Adsorption–desorption dynamics of a lattice gas with excluded distances

Each site of an infinite chain is empty (0) or holds a particle (1). There may be no pair of particles at distance 3. A configuration's weight has a factor 1/3 for each particle, 2 for each pair of particles at distance 1 and 1/2 for each pair of particles at distance 2. A particle leaves at rate 1, and an empty site fills at the rate new weight/old weight. Bound the generator's gap Δ in equilibrium.

All bounds are rounded outwards (lower ones down, upper ones up), and the certificate's g − Σa is rounded down. The percentage width comes from the printed bounds, as does the percentage after “at least”, which is rounded down.

Minus the generator is H = Σhᵢ, where hᵢ flips site i (the dot), and is a projector times the sum g of its two rates:
context | 0 → 1 | 1 → 0 | g
000·000 000·110 011·000 | 1/3 | 1 | 4/3
000·010 010·000 | 1/6 | 1 | 7/6
000·100 001·000 | 2/3 | 1 | 5/3
001·100 | 4/3 | 1 | 7/3
010·010 | 1/12 | 1 | 13/12
Elsewhere its value is forced.
The moves connect all fillings of 4 or more sites, so only constants are invariant.

Path coupling gives Δ ≥ κ if a one-site difference between two copies always heals faster, by κ, than it spreads. It spreads to a neighbour at the difference of that neighbour's two flip rates. The worst contexts, one for each net rate:
context | healing rate | spreading rates at offsets −3,−2,−1,1,2,3 | net
000000·000000 | 4/3 | 1/3, 1/6, 1/3, 1/3, 1/6, 1/3 | −1/3
000010·000110 | 7/6 | 2/3, 0, 2/3, 0, 0, 1/3 | −1/2
000000·010000 | 7/6 | 1/3, 1/6, 0, 2/3, 0, 2/3 | −2/3
000010·000100 | 7/6 | 2/3, 0, 2/3, 0, 1/12, 2/3 | −11/12
001010·010100 | 13/12 | 4/3, 0, 0, 0, 0, 4/3 | −19/12
So it fails.

On 2 free sites (in parentheses) between fixed ones, the nonzero blocks of H are
000(00,01,10,11)000: [[2,−1,−1,0], [−3,5,0,−2], [−3,0,5,−2], [0,−3,−3,6]]/3, characteristic polynomial x(3x − 5)(9x² − 39x + 34), eigenvalues 0, (13 − √33)/6, 5/3, (13 + √33)/6
000(00,10)001 (and 5 more with this spectrum): [[1,−1], [−3,3]]/3, eigenvalues 0, 4/3
000(00,01)010 (and 5 more with this spectrum): [[1,−1], [−6,6]]/6, eigenvalues 0, 7/6
000(00,01,10,11)100 (and 1 more with this spectrum): [[5,−4,−1,0], [−6,8,0,−2], [−6,0,14,−8], [0,−6,−6,12]]/6, characteristic polynomial x(6x − 11)(9x² − 42x + 37), eigenvalues 0, (7 − 2√3)/3, 11/6, (7 + 2√3)/3
001(00,10)001 (and 1 more with this spectrum): [[2,−2], [−3,3]]/3, eigenvalues 0, 5/3
001(00,01)010 (and 3 more with this spectrum): [[1,−1], [−12,12]]/12, eigenvalues 0, 13/12

On 3 free sites, the slowest blocks of H are
000(000,001,100,101)010 (and 1 more with this spectrum): [[6,−2,−4,0], [−12,14,0,−2], [−12,0,13,−1], [0,−12,−12,24]]/12, characteristic polynomial x(144x³ − 684x² + 1028x − 495), eigenvalues 0, 1.10, 1.37, 2.28
000(000,001,010,011)100 (and 3 more with this spectrum): [[5,−4,−1,0], [−6,8,0,−2], [−6,0,14,−8], [0,−6,−6,12]]/6, characteristic polynomial x(6x − 11)(9x² − 42x + 37), eigenvalues 0, (7 − 2√3)/3, 11/6, (7 + 2√3)/3
000(000,010)101 (and 7 more with this spectrum): [[1,−1], [−6,6]]/6, eigenvalues 0, 7/6
001(000,010)100 (and 3 more with this spectrum): [[1,−1], [−12,12]]/12, eigenvalues 0, 13/12
010(000,001,100,101)010: [[4,−2,−2,0], [−12,13,0,−1], [−12,0,13,−1], [0,−12,−12,24]]/12, characteristic polynomial x(12x − 13)(36x² − 123x + 97), eigenvalues 0, 13/12, (41 − √129)/24, (41 + √129)/24

A short certificate, checked exactly, is M = 0.2{h₁,h₂} + 0.5{h₂,h₃} + 0.3{h₃,h₄} + 0.5{h₁,h₃} + 0.5{h₂,h₄} + {h₁,h₄} + ΣᵢΣ_P aᵢ(P) g(P) Pᵢ ≥ 0, where h = Σg(P) P, with one projector P for each context:
context | g | a₁, a₂, a₃, a₄ | g − Σa
000·000 | 4/3 | 0.42, 0.07, 0.07, 0.43 | 0.343
000·010 | 7/6 | 0.6, 0, 0.01, 0.21 | 0.346
000·100 | 5/3 | 0.33, 0.2, 0.1, 0.69 | 0.346
000·110 | 4/3 | 0.34, 0.1, 0.2, 0.35 | 0.343
001·000 | 5/3 | 0.67, 0.1, 0.25, 0.3 | 0.346
001·100 | 7/3 | 0.4, 0.6, 0.6, 0.39 | 0.343
010·000 | 7/6 | 0.25, 0.01, 0, 0.56 | 0.346
010·010 | 13/12 | 0.3, 0.1, 0.1, 0.24 | 0.343
011·000 | 4/3 | 0.35, 0.2, 0.2, 0.24 | 0.343
The anticommutators have total weight 1 at each distance up to 3, as in H², and farther terms commute and have products ≥ 0. So the translates of M add up to at most H² − 0.343H, and Δ ≥ 0.343.

The transfer matrix on 000, 001, 010, 011, 100, 101, 110, 111 is [[6,2,0,0,0,0,0,0], [0,0,6,4,0,0,0,0], [0,0,0,0,6,1,0,0], [0,0,0,0,0,0,6,2], [6,0,0,0,0,0,0,0], [0,0,6,0,0,0,0,0], [0,0,0,0,6,0,0,0], [0,0,0,0,0,0,6,0]]/6. From 162x⁸ − 162x⁷ − 27x⁶ + 27x⁵ − 54x⁴ − 36x³ − 12x² + 6x + 2 = 0 its top eigenvalue is 1.281, with left vector (1, 0.2603, 0.2262, 0.1355, 0.2807, 0.02944, 0.1333, 0.03526) and right (1, 0.8422, 0.6786, 0.5999, 0.7808, 0.5299, 0.6097, 0.4760). Unrounded, these give P(0000) = 0.437, P(0001) = 0.123, P(0010) = 0.0772, P(0011) = 0.0455, P(0100) = 0.0772, P(0101) = 0.00873, P(0110) = 0.0361, P(0111) = 0.00939, P(1000) = 0.123, P(1010) = 0.00873, P(1100) = 0.0455, P(1110) = 0.00939, which add up to 1 before rounding.

Upper bounds. A test function Σₓe^(ikx)uₓ gives Δ ≤ f/S, its Dirichlet form over its variance, per site. Below, [w] is 1 where the string w occurs and 0 elsewhere. For u = [0] at k = π/3, f sums probability × rate × |change|² over one direction of each move that contributes: (1→0) 0.186 × 1 × 1. S is the Fourier sum of the covariances at all distances, and both come from unrounded values. The best few distinct bounds from each length of string, with k the best multiple of π/2 or π/3 for each u:
u | mean | covariance at distance 0, 1, … | k | S | f | Δ ≤
[0] | 0.814 | 0.152, 0.0202, −0.0166 | π/3 | 0.299 | 0.186 | 0.623
[00] | 0.682 | 0.217, 0.0941, −0.0286 | π/3 | 0.5350 | 0.3487 | 0.652
[01] | 0.131 | 0.114, −0.0173, −0.00854 | π/3 | 0.156 | 0.141 | 0.904
[000] | 0.560 | 0.246, 0.124, 0.0280 | π/3 | 0.5131 | 0.4163 | 0.812
[001] | 0.123 | 0.108, −0.0150, −0.0150 | π/3 | 0.15453 | 0.13924 | 0.902
[0001] | 0.123 | 0.108, −0.0150, −0.0150, −0.0150 | π/3 | 0.15453 | 0.13924 | 0.902
Optimizing u on 4, 5, 6, 7, 9 sites (4, 6, 9, 18, 50 parameters, 0.1 s) gives Δ ≤ 0.603, 0.602, 0.599, 0.593, 0.593 at k = π/3.

Lower bounds. Let εₘ be the least nonzero level of m consecutive terms with the worst fixed boundary. Terms more than 3 apart commute, so their products are ≥ 0, and ‖h‖ ≤ 7/3. Squaring the block and adding its translates, as Knabe did, then gives Δ ≥ (mεₘ − 3² × 7/3)/(m − 3), which no length below makes positive. More flexibly, a semidefinite program makes Σᵢⱼhᵢhⱼ/(m − |i − j|) − γΣhᵢ/m + Y⊗1 − 1⊗Y ≥ 0 on the block, where Y acts on the excited states of m − 1 terms, within each class of strings that they connect. Over all translates Y cancels and only distant products are missing, so H² ≥ γH and Δ ≥ γ.
m | largest matrix | εₘ ≥ | that boundary | unknowns in Y | γ | seconds
4 | 12 | 0.9000 | 000…000 | 109 | 0.409 | 0.3
5 | 18 | 0.8151 | 000…000 | 341 | 0.425 | 0.5
6 | 27 | 0.8151 | 000…001 | 974 | 0.470 | 1
7 | 45 | 0.7488 | 000…000 | 2660 | 0.577 | 7
8 | 75 | 0.7237 | 000…000 | 7198 | 0.580 | 62
9 | 125 | 0.7237 | 000…001 | – | not run | 0.1

What mattered at m = 6. Each version of that inequality is limited by a worst block state (uncertified), whose products at distance 0, 1, … add up to about the best γ, in units of its energy. With Y = 0 it has 15, 14, 21, 21, 14, 15% of its energy on successive terms (averaged over degenerate states), whereas Y forces equal shares.
version | % of its energy in the leading contexts | products by distance | γ
Y = 0 | 000·000: 37, 000·100: 21, 001·000: 21, 000·010: 6, the rest: 15 | 1.471, −0.171, −0.056, −0.891, 0.002, ≈0 | 0.354
no products beyond distance 3 | 000·000: 45, 000·100: 14, 001·000: 14, 000·010: 7, the rest: 20 | 1.412, −0.142, −0.132, −0.706 | 0.431
full | 000·000: 47, 000·100: 14, 001·000: 14, 000·010: 7, the rest: 18 | 1.418, −0.143, −0.114, −0.700, 0.003, 0.006 | 0.470

So 0.580 ≤ Δ ≤ 0.593, a width of 2.2% of the upper bound. The level ε₉ exceeds Δ by at least 22%.